Spectral gap of a quantum graph with 14 vertices and 21 wires

The wires are EI, JL of length 1; AC, AD, BF, BL, EF, FI, GH, GI, GJ of length 2; CI, DK, JN of length 3; AB, BD, CE, EG, HK, HM, KL of length 4. The Hamiltonian is −d²/dx², with ψ continuous and outgoing slopes that add up to zero at each vertex, so λ₁ = 0. Bound the gap λ₂. Does an extra wire raise it or lower it?

Bounds are rounded outwards (lower ones down, upper ones up). Percentages and ratios come from the printed bounds.

Cutting HM or JN disconnects the graph, so rearrangement compares it only with an interval of the same length 57 (Nicaise): λ₂ ≥ π²/3249 ≥ 0.00303.

From above, take ψ linear on each wire, with A = −3, B = −2, C = −3, D = −2, E = −2, F = −2, G = 1, H = 6, I = −2, J = 1, K = 2, L = 0, M = 11, N = 1.

wire | ℓ | ∫ψ′² | ∫ψ | ∫ψ²
AB | 4 | 1/4 | −10 | 76/3
AC | 2 | 0 | −6 | 18
AD | 2 | 1/2 | −5 | 38/3
BD | 4 | 0 | −8 | 16
BF | 2 | 0 | −4 | 8
BL | 2 | 2 | −2 | 8/3
CE | 4 | 1/4 | −10 | 76/3
CI | 3 | 1/3 | −15/2 | 19
DK | 3 | 16/3 | 0 | 4
EF | 2 | 0 | −4 | 8
EG | 4 | 9/4 | −2 | 4
EI | 1 | 0 | −2 | 4
FI | 2 | 0 | −4 | 8
GH | 2 | 25/2 | 7 | 86/3
GI | 2 | 9/2 | −1 | 2
GJ | 2 | 0 | 2 | 2
HK | 4 | 4 | 16 | 208/3
HM | 4 | 25/4 | 34 | 892/3
JL | 1 | 1 | 1/2 | 1/3
JN | 3 | 0 | 3 | 3
KL | 4 | 1 | 4 | 16/3
all | 57 | 241/6 | 1 | 563

With its mean removed, λ₂ ≤ (241/6)/(563 − 1²/57) = 4579/64180 ≤ 0.07135.

On all such functions, ∫ψ′² − 0.069∫ψ² has the diagonal (1.066, 1.224, 0.8763, 0.8763, 1.747, 1.362, 1.52, 0.77, 2.149, 1.695, 0.5803, 1.589, 0.158, 0.2643) and the off-diagonals −1.0115 for ℓ = 1, −0.523 for ℓ = 2, −0.3678 for ℓ = 3 and −0.296 for ℓ = 4. Of its pivots 1.07, 1.14, 0.601, 0.287, 1.52, 0.613, 1.43, 0.579, −3.13, 1.53, 0.400, 0.968, 0.0037, 0.114, one is negative, so these functions' gap exceeds 0.069. The rest of a general ψ vanishes at the vertices, adds its energy without a cross term, and costs at least π²/16. By Cauchy–Schwarz, 1/λ₂ ≤ 1/0.069 + 16/π², so λ₂ ≥ 0.06205. Dividing the wires into equal elements, the same two arguments give:

length | nodes | lower | upper | width/upper | time
1 | 50 | 0.06455 | 0.06498 | 0.66% | 2 ms
1/2 | 107 | 0.06461 | 0.06472 | 0.17% | 8 ms
1/4 | 221 | 0.064625 | 0.064652 | 0.042% | 40 ms
1/8 | 449 | 0.0646289 | 0.0646357 | 0.011% | 0.2 s

On a wire of length ℓ, a solution of energy k² is fixed by its end values, which allows an exact count. The number of levels below k² is Σ⌊kℓ/π⌋ plus the number of negative Gaussian pivots of the vertex matrix with diagonal Σ cot kℓ and off-diagonals −1/sin kℓ.

Here every kℓ is below π, so only the pivots count.

k | pivots, A to N | count
0.25422 | 4.21, 4.50, 2.38, 1.14, 5.98, 2.45, 5.66, 2.29, −11.8, 6.04, 1.59, 3.86, 0.0021, 0.013 | 1
0.25423 | 4.21, 4.50, 2.38, 1.14, 5.98, 2.45, 5.66, 2.29, −11.8, 6.04, 1.59, 3.86, 0.0020, −0.015 | 2

The count alone gives 0.0646278 ≤ λ₂ ≤ 0.0646329, and its lower bound is 21 times the first one. The elements' best lower bound is sharper, so in all 0.0646289 ≤ λ₂ ≤ 0.0646329.

An extra wire adds both a connection and some length. The same count is repeated for four of the 91 pairs of vertices, starting where the trial ψ differs most.

added | ℓ | trial ψ at its vertices | new λ₂ ≥ | new λ₂ ≤ | change of midpoint
AM | 1 | −3, 11 | 0.090391 | 0.090393 | +40%
AM | 3 | −3, 11 | 0.088561 | 0.088562 | +37%
AM | 8 | −3, 11 | 0.056677 | 0.056678 | −12%
AG | 1 | −3, 1 | 0.070118 | 0.070119 | +8.5%
AG | 3 | −3, 1 | 0.068285 | 0.068286 | +5.7%
AG | 8 | −3, 1 | 0.065212 | 0.065213 | +0.90%
GI | 1 | 1, −2 | 0.070493 | 0.070494 | +9.1%
GI | 3 | 1, −2 | 0.067633 | 0.067634 | +4.6%
GI | 8 | 1, −2 | 0.065361 | 0.065362 | +1.1%
BD | 1 | −2, −2 | 0.064322 | 0.064323 | −0.48%
BD | 3 | −2, −2 | 0.063402 | 0.063403 | −1.9%
BD | 8 | −2, −2 | 0.058724 | 0.058725 | −9.1%

Among these, the largest rise is 40%, for AM of length 1, and the largest fall is 12%, for AM of length 8.